A donor in a prolate valley and a magnetic field

The masses along x, y and z are 1, 1 and 2. In effective atomic units H = ½(p_x + A_x)² + ½(p_y + A_y)² + 0.25p_z² − 1/r, with A = 0.025(−y, x, 0) for a field B = 0.05. Enclose E, the lowest level with L_z = m = −2 and odd parity under z → −z, in the 3D continuum.

Bounds are rounded outwards (lower ones down, upper ones up). Gaps and percentages come from the printed numbers.

Without the attraction the spectrum starts at E₀ = 0.025, the lowest Landau level.

Lowering every inverse mass to 0.5 and dropping the harmonic term leaves a Coulomb level with n = 4, so E ≥ −1/(2·0.5·4²) − 0.05 ≥ −0.11250. The kinetic energy contains 0.25(p_x² + p_y² + p_z²) and 0.25(p_x² + p_y²). Each can take part of the charge, as a Coulomb problem in 3 and 2 dimensions with n ≥ 4 and 5/2. Shares in the ratio 8 : 3.125 give E ≥ −1/22.25 − 0.05 ≥ −0.09495. From above, the trial function r³ e^(−λr) with nℓ = 4f has ⟨H⟩ = (5/12)λ² − 0.25λ − 0.05 + 0.0046875/λ², and λ = 0.44 gives E ≤ −0.05512.

To prove E ≥ ε, show that H − ε has no negative eigenvalue. For a share t of the kinetic energy, write H − ε = [t(p² + λ²)/2 − 1/r] + W. The bracket is diagonal in the Sturmians, which are Coulomb functions with the common exponent λ and ⟨1/r⟩ = 1. Its entries are tλn − 1, with n = radial nodes + ℓ + 1, so only the first few are negative. W is a sum of squares ‖Xψ‖². Projecting each Xψ on a few Sturmians can only lower it, and leaves a finite matrix (Bazley–Fox).

Take t = 0.5, λ = 0.43 and ε = −0.05873, so that W = 0.25|p_x − ip_y − 0.025i(x − iy)|² + 0.00015625(x² + y²) + 0.000005 in this sector, where |X|² means X†X. Drop the last term, which is positive. Let c₁ to c₈ be ψ's coefficients on (nℓ) = 4f, 5f, 6f, 6h, 7f, 7h, 8f, 8h. The bracket is nonnegative on all others, and on these it gives
  −0.14c₁² + 0.075c₂² + 0.29c₃² + 0.29c₄² + 0.505c₅² + 0.505c₆² + 0.72c₇² + 0.72c₈².
Projected on n ≤ 6, the term in |p_x − ip_y − 0.025i(x − iy)|² adds
  0.05053(c₁ + 1.607c₂ + 0.8137c₃ + 1.009c₄ − 1.267c₅ + 1.063c₆ + 0.1900c₇ − 0.2066c₈)²
  + 0.02147(c₂ − 3.909c₃ + 1.772c₄ + 2.402c₅ − 2.195c₆ − 0.3132c₇ + 0.3405c₈)².
The term in x² + y² adds
  0.1179(c₁ − (3√2/4)c₂ + (1/2)c₃ − (√5/5)c₄ − (√30/60)c₅ + (√15/30)c₆)²
  + 0.1621(c₂ − √2 c₃ + (4√10/55)c₄ + (√15/5)c₅ − (√30/11)c₆ − 0.1557c₇ + 0.1693c₈)²
  + 0.08422(c₃ − 1.351c₅ + (2√330/75)c₇)²
  + 0.09648(c₄ − (41√3/90)c₆ + (√78/45)c₈)²
  + 0.02594(c₅ − (2√11/11)c₇)²
  + 0.06642(c₆ − (√26/13)c₈)².
The sum has the diagonal 0.0284, 0.522, 1.09, 0.537, 0.988, 0.834, 0.757, 0.743. Eliminating c₈ down to c₁ gives the pivots 0.743, 0.757, 0.823, 0.899, 0.516, 0.693, 0.373, 0.014. With no negative pivots, E ≥ −0.05873.

Now every square is projected on n ≤ N + 1. The upper bound is Rayleigh–Ritz's on n ≤ N, with its own λ, and both are checked in interval arithmetic.
N | functions | λ | t | lower | upper | gap/binding | seconds, given λ
4 | 1 | 0.55 | 0.36 | −0.0578 | −0.0549 | 0.036 | 0.03
5 | 2 | 0.55 | 0.36 | −0.05684 | −0.05611 | 0.0089 | 0.03
6 | 4 | 0.7 | 0.25 | −0.056598 | −0.05646 | 0.0017 | 0.03
8 | 9 | 0.7 | 0.25 | −0.0565748 | −0.0565703 | 5.5e-5 | 0.03
10 | 16 | 0.8 | 0.2 | −0.056573322 | −0.05657310 | 2.7e-6 | 0.04
13 | 30 | 0.8 | 0.2 | −0.0565732751 | −0.0565732710 | 5.0e-8 | 0.04
The binding energy obeys 0.0815732710 ≤ E₀ − E ≤ 0.0815732751, and relative gaps use its lower end. The earlier lower bounds fall short of the best upper one by 69% (heaviest mass), 47% (split charge) and 2.6% (the worked projection).

At N = 8 and ε = −0.0565748, W = 0.375|p_x − ip_y − 0.025i(x − iy)|² + 0.000078125(x² + y²) + 0.125p_z² + 0.0015748. Without the term in |p_x − ip_y − 0.025i(x − iy)|², the bound is −0.090; without x² + y², the bound is −0.0628; without p_z², the bound is −0.068.

The best Ritz function's moments (uncertified), with the first trial's in brackets, are ⟨1/r⟩ ≈ 0.108 (0.110), ⟨x² + y²⟩ ≈ 76.0 (77.5), ⟨z²⟩ ≈ 35.0 (38.7), ⟨p_x² + p_y²⟩ ≈ 0.122 (0.129) and ⟨p_z²⟩ ≈ 0.0677 (0.0645). The weights of ℓ = 3, 5 and 7 are 0.9971, 0.0028 and 7.0e-5.

Other levels, bounded the same way:
sector | level | lower | upper | level − E ≥ | ≤
m = 0, even in z | 1 | −0.620255 | −0.620233 | −0.563682 | −0.563659
m = 0, odd in z | 1 | −0.183387 | −0.183382 | −0.126814 | −0.126808
m = −1, even in z | 1 | −0.160723 | −0.160718 | −0.104150 | −0.104144

The sector's lowest level of H + gp_z² is concave in g, and its slope is the mean ⟨p_z²⟩. So the chords between lower bounds at ±g and E ≤ −0.0565732710 enclose that mean.
g | lower at g | lower at −g | mean ≥ | ≤
0.07 | −0.0523238885 | −0.0619867306 | 0.060 | 0.078
0.007 | −0.0561052651 | −0.0570525637 | 0.0668 | 0.0685
0.0008 | −0.0565192278 | −0.0566274697 | 0.06755 | 0.06775